The mixture A₂B₂C in a three-dimensional trap, with Coulomb forces

Two bosons A of mass 3, two bosons B of mass 1 and one particle C of mass 1 move in ℝ³, each with p²/2m + ½mx² (ħ = ω = 1). A pair at distance r has V = 1/r for AA, V = 1/r for AB, V = 2/r for AC, V = 1/r for BB and V = 2/r for BC. E is the ground-state energy.

Bounds, including those on the pairs' levels, are rounded outwards (lower ones down, upper ones up); a tiny safety margin can shift even round values. The gap and its percentage come from the printed numbers.

The total mass is 6 + 2 + 1 = 9. Post's identity makes H − 3/2 a sum of pair terms ½wp² + ½kr² + V, with k = mm′/9 and w = (m + m′)²/(9mm′). Bazley's projection certifies their levels.
pair | number | k | w | √(wk) | first order | level ≥
AA | 1 | 1 | 4/9 | 0.66667 | 1.0000 + 1.3820 | 2.1315
AB | 4 | 1/3 | 16/27 | 0.44444 | 0.6667 + 0.9772 | 1.4593
AC | 2 | 1/3 | 16/27 | 0.44444 | 0.6667 + 1.9544 | 2.0555
BB | 1 | 1/9 | 4/9 | 0.2222 | 0.3333 + 0.7979 | 0.9251
BC | 2 | 1/9 | 4/9 | 0.2222 | 0.3333 + 1.5958 | 1.3439
So E ≥ 1.5 + 2.1315 + 4 × 1.4593 + 2 × 2.0555 + 0.9251 + 2 × 1.3439 = 17.1926.

The internal kinetic energy of A₂ and B₂ can be reshared, since any normalized mix of pᵢ − P/N, pⱼ − P′/N′ and two species' relative momentum is conjugate to r, with P and P′ their total momenta. A share s from N bosons of total mass M gives like pairs w = 4s/M, and n unlike pairs √w = Σ√(s(N − 1)²/Mn) + √((M + M′)²/9MM′n). A gives 0.69 (was 2/3) to AA, 0.22 (was 2/9) to AB and 0.09 (was 1/9) to AC; B gives 0.71 (was 2/3) to AB, 0.2 (was 2/9) to BB and 0.09 (was 1/9) to BC (1.0 s to optimize).
pair | w, rounded down | √(wk) | first order | level ≥
AA | 0.69 × 2/3 ≥ 0.46000 | 0.6782 | 1.0173 + 1.3701 | 2.1436
AB | [√(0.22 × 1/24) + √(0.71 × 1/8) + √(4/27)]² ≥ 0.60614 | 0.449496 | 0.6742 + 0.9717 | 1.4645
AC | [√(0.09 × 1/12) + √(49/108)]² ≥ 0.57787 | 0.43889 | 0.6583 + 1.9667 | 2.0502
BB | 0.2 × 2 ≥ 0.40000 | 0.2108 | 0.3162 + 0.8192 | 0.9139
BC | [√(0.09 × 1/4) + √(1/4)]² ≥ 0.42249 | 0.21666 | 0.3250 + 1.6161 | 1.3388
Now E ≥ 1.5 + 2.1436 + 4 × 1.4645 + 2 × 2.0502 + 0.9139 + 2 × 1.3388 = 17.1935.

From above take exp(−½Σar²), with a = 0.6 for AA, 0.21 for AB, 0.16 for AC, 0.044 for BB and 0.0042 for BC. A pair has ⟨r²⟩ = (3/2)R and ⟨1/r⟩ = 2/√(πR), where R is its resistance in a network of conductances a. Modes within A have stiffness 2 × 0.6 + 2 × 0.21 + 1 × 0.16 = 1.78 and within B have stiffness 2 × 0.21 + 2 × 0.044 + 1 × 0.0042 = 0.5122. Energies are rounded up.
pair | R | (3/4)a(1/m + 1/m′) | (3/4)kR | ⟨V⟩ | all such pairs
AA | 2/1.78 ≈ 1.1236 | 0.3000 | 0.8427 | 1.0646 | 2.2073
AB | (1/2)/1.78 + (1/2)/0.5122 + 1/0.84819 ≈ 2.4361 | 0.2100 | 0.6091 | 0.7230 | 6.1684
AC | (1/2)/1.78 + 1/0.32832 ≈ 3.3267 | 0.1600 | 0.8317 | 1.2374 | 4.4582
BB | 2/0.5122 ≈ 3.9047 | 0.0660 | 0.3254 | 0.5711 | 0.9625
BC | (1/2)/0.5122 + 1/0.240124 ≈ 5.1407 | 0.0063 | 0.4284 | 0.9954 | 2.8602
With the centre of mass, E ≤ 18.1566.

So 17.1935 ≤ E ≤ 18.1566. The gap 0.9631 is 11% of the trial state's Σ|⟨V⟩| = 8.99, and resharing gained little. Gaussians of the unrounded widths overshoot the reshared levels by totals of 0.0707 for AA, 0.2169 for AB, 0.2984 for AC, 0.0594 for BB and 0.2933 for BC, leaving 0.0244 for the trial state's extra kinetic energy and rounding.

Scaling every V gives:
V for AB | A's share to AB | Post | reshared | upper
0.2/r | 0.22 | 9.912 | 9.915 | 9.994
4/r | 0.22 | 35.222 | 35.222 | 39.807